4 + 3 unequal charges on the sphere S³ with the Coulomb repulsion 1/r

7 classical particles lie on the unit sphere in ℝ⁴: 4 of kind A with charge q = 1 and 3 of kind B with charge q = 10. A pair at chord distance r has the energy qq′ times 1/r. Enclose the lowest total energy E₀.

Bounds are rounded outwards (lower ones down, upper ones up). Unless stated otherwise, gaps come from the printed bounds.

With t = x·y = 1 − r²/2, two unit charges have f(t) = 1/(2 − 2t)^(1/2). The zonal polynomials of S³ are P₁ = t, P₂ = (4t² − 1)/3, P₃ = 2t³ − t, P₄ = (16t⁴ − 12t² + 1)/5, … By the addition theorem, Σ_ij z_i z_j P_k(t_ij) ≥ 0 for any weights z.

First take z = q. Then any h = Σ c_k P_k ≤ f with c₁, c₂, … ≥ 0 gives E₀ ≥ [1156c₀ − 304h(1)]/2, as Σq = 34 and Σq² = 304. That is the Delsarte–Yudin problem for M = 289/76 ≈ 3.803 equal particles. If their low multipoles vanished, a particle's partners would have Σ t^j = M⟨t^j⟩ − 1, with the uniform average ⟨t^j⟩, that is −1, −0.0493, … The best h of degree m touches f at the nodes t of their Gauss or Radau rule, with weights w, and proves 152 Σ w f. The table uses the unrounded t and w.
m | t (w) | f(t) | lower bound
1 | −0.357 (2.8) | 0.6071 | 258.60

A single h touches f at the same t for all pairs, whatever their charges. Instead give pairs of the kinds a and b their own h_ab = c_ab + Σ G_k[a, b] P_k ≤ f. If the matrices G_k are positive semidefinite, each multipole term T_k = ½ Σ_ij q_i q_j G_k[a_i, a_j] P_k(t_ij) is nonnegative, and E is a constant plus Σ_pairs qq′(f − h_ab) + Σ T_k. A certificate of degree 2, checked in interval arithmetic, is
h_AA = 0.73979 + 0.5127 P₁ + 0.2728 P₂
h_AB = 0.71859 + 0.3234 P₁ + 0.0379 P₂
h_BB = 0.67934 + 0.2041 P₁ + 0.0053 P₂
The G_k pass an exact positivity test, with determinants 5.5×10⁻⁵, 9.4×10⁻⁶. The constant is qq′c_ab for each pair, less ½q² Σ_k G_k[a, a] for each particle:
E₀ ≥ 6 × 0.73979 + 120 × 0.71859 + 300 × 0.67934 − 2 × 0.7855 − 150 × 0.2094 = 261.49054.

Semidefinite programs give the best certificates. The middle columns are the dual optimum's nearest shell with at least 0.05 partners, as t (partners), and are uncertified.
degree | A around A | A around B | B around B | lower bound | seconds
1 | 0.201 (3) | −0.085 (4) | −0.473 (2) | 260.995 | 0.08
2 | 0.433 (2.44) | −0.079 (4) | −0.475 (2) | 261.497 | 0.1
3 | 0.484 (2.47) | −0.089 (4) | −0.472 (2) | 261.542 | 0.1
6 | 0.484 (2.47) | −0.089 (4) | −0.472 (2) | 261.542 | 0.2
12 | 0.484 (2.47) | −0.089 (4) | −0.472 (2) | 261.542 | 0.3

The best of 800 numerical descents has its nearest pairs in these ranges (up to four in a row).
pairs | t (partners) | energy of all such pairs
A around A | 0.59 (0.5), 0.49 (1), −0.42 (1), −1 (0.5) | 4.7719
A around B | −0.004 (2), −0.09 (2) | 82.9984
B around B | −0.49 (2) | 174.0713
So 261.542 ≤ E₀ ≤ 261.842. Relative to the correlation energy (the 99.76 saved over random positions), the gap is 3.2% with a single h of degree 1, and with matrices 0.85% at degree 1, 0.35% at 2, 0.30% at 3, 0.30% at 6 and 0.30% at 12.

From unrounded values, the last gap comes from T₃ (31%), f − h on AB pairs (24%), T₂ (22%), f − h on AA pairs (21%) and other terms, each no larger (2% in all). In the degree-12 certificate, the top eigenvectors of G₁, G₂, …, times the charges, weight a B 6.44, 1.39, −0.23 times as much as an A, against the charge ratio 10.